Bounds on ground-state correlations in the spinless t–V model on the square lattice with diagonal bonds at n = 1/2

Spinless fermions move on an infinite two-dimensional lattice. The bond vectors, in the lattice basis, are of two types:
  α (sides): (1,0), (0,1), with t = 1, V = 0.5
  β (diagonals): (1,1), (1,−1), with t = −0.2, V = 0.1
Each site has eight bonds.

  H = Σ_bonds [−t T_ij + V q_i q_j],

with T_ij = c†_i c_j + h.c. and q_i = n_i − ½. There are n = 1/2 fermions per site, and e is the ground-state energy per site. What can be proved about ⟨q(00) q(11)⟩ and ⟨T(00,11)⟩ and about other local means, in any ground state averaged over the translations and point symmetries of H? Sites are named by position, so 10 is the site at (1,0).

Bounds and proved ranges are rounded outwards (lower ends down, upper ends up). Percentages and ratios come from the printed numbers.

The state's expectation values (moments) have the given density, and obey four more kinds of constraint. Minimizing and maximizing a mean over all symmetric moments that do so is a semidefinite program, whose dual certifies the range.

Positivity: ⟨O†O⟩ ≥ 0 for every O on one bond, and for all linear combinations of the following. Operators are taken from windows: those of radius 0 to 3, counted in bonds, around the sites 00 01 hold 2, 12, 30 and 56 sites. The largest supplies c_i. That of radius 1 supplies n_i; c†_i c_j; c_i c_j; q_i c_j; q_i c_l. Here a pair i, j is a bond; l is two bonds from i. Adjoints are included. Positivity is also imposed for all O on the sites 00 01 02 10 11 12. These involve 843 moments and give e ≥ −0.8923.

Energy: a ground state lies below every trial state. Uncorrelated sites, filled at random, have energy 0. A Hartree–Fock state with about equal densities on all sites gives e ≤ −0.8609. Separate strips holding 17/20 of the bonds, in matrix-product states of bond dimension 50, give e ≤ −0.8090. So the moments' energy is held below −0.8609.

Stationarity: ⟨[H, O]⟩ = 0 for every number-conserving O. A search among O of low degree gave six independent equations with no new moments.

Stability: the state is a ground state of H − μN for some chemical potential μ, so ⟨O†[H − μN, O]⟩ ≥ 0. This is imposed for linear combinations of one-site operators from the window of radius 1. Since μ is unknown, they have to conserve N. For Hermitian O it is the sum rule ⟨[O, [H, O]]⟩ ≥ 0:
  O = q(00) gives 4⟨T(00,01)⟩ − 0.8⟨T(00,11)⟩ ≥ 0.

The table has the proved ranges as constraints are added, and then as some are weakened again.
constraints | ⟨q(00) q(11)⟩ | ⟨T(00,11)⟩ | seconds
single bonds and energy | −0.250 to 0.250 | −1.000 to 1.000 | <0.1
positivity and energy | −0.041 to 0.085 | −0.111 to 0.040 | 12
+ stationarity | −0.037 to 0.071 | −0.111 to 0.040 | 12
+ stability | −0.037 to 0.071 | −0.111 to 0.040 | 12
no energy ceiling | −0.211 to 0.250 | −0.427 to 0.381 | 8
no energy ceiling and no stability | −0.211 to 0.250 | −0.427 to 0.427 | 8
For ⟨q(00) q(11)⟩, stationarity narrows the range by 14%. With no ceiling it is 4.3 times as wide. For ⟨T(00,11)⟩, stationarity leaves the range as it is. With no ceiling it is 5.4 times as wide, and there stability cuts 5.4% of the range.

With all constraints, the proved ranges are these, beside uncertified values.
mean | bonds apart | proved range | best trial state
⟨T(00,11)⟩ | 1 | −0.111 to 0.040 | −0.043
⟨T(00,01)⟩ | 1 | 0.370 to 0.413 | 0.402
⟨T(00,21)⟩ | 2 | −0.163 to −0.075 | −0.129
⟨T(00,20)⟩ | 2 | −0.080 to 0.210 | 0.086
⟨T(00,22)⟩ | 2 | −0.103 to 0.100 | 0.004
⟨q(00) q(11)⟩ | 1 | −0.037 to 0.071 | −0.0005
⟨q(00) q(01)⟩ | 1 | −0.111 to −0.027 | −0.040
⟨q(00) q(21)⟩ | 2 | −0.086 to 0.046 | −0.004
⟨q(00) q(22)⟩ | 2 | −0.102 to 0.111 | 0.000
⟨q(00) q(20)⟩ | 2 | −0.057 to 0.086 | −0.002

The energy itself is known to 3.6% of the 0.8609 gained over the uncorrelated sites: −0.8923 ≤ e ≤ −0.8609.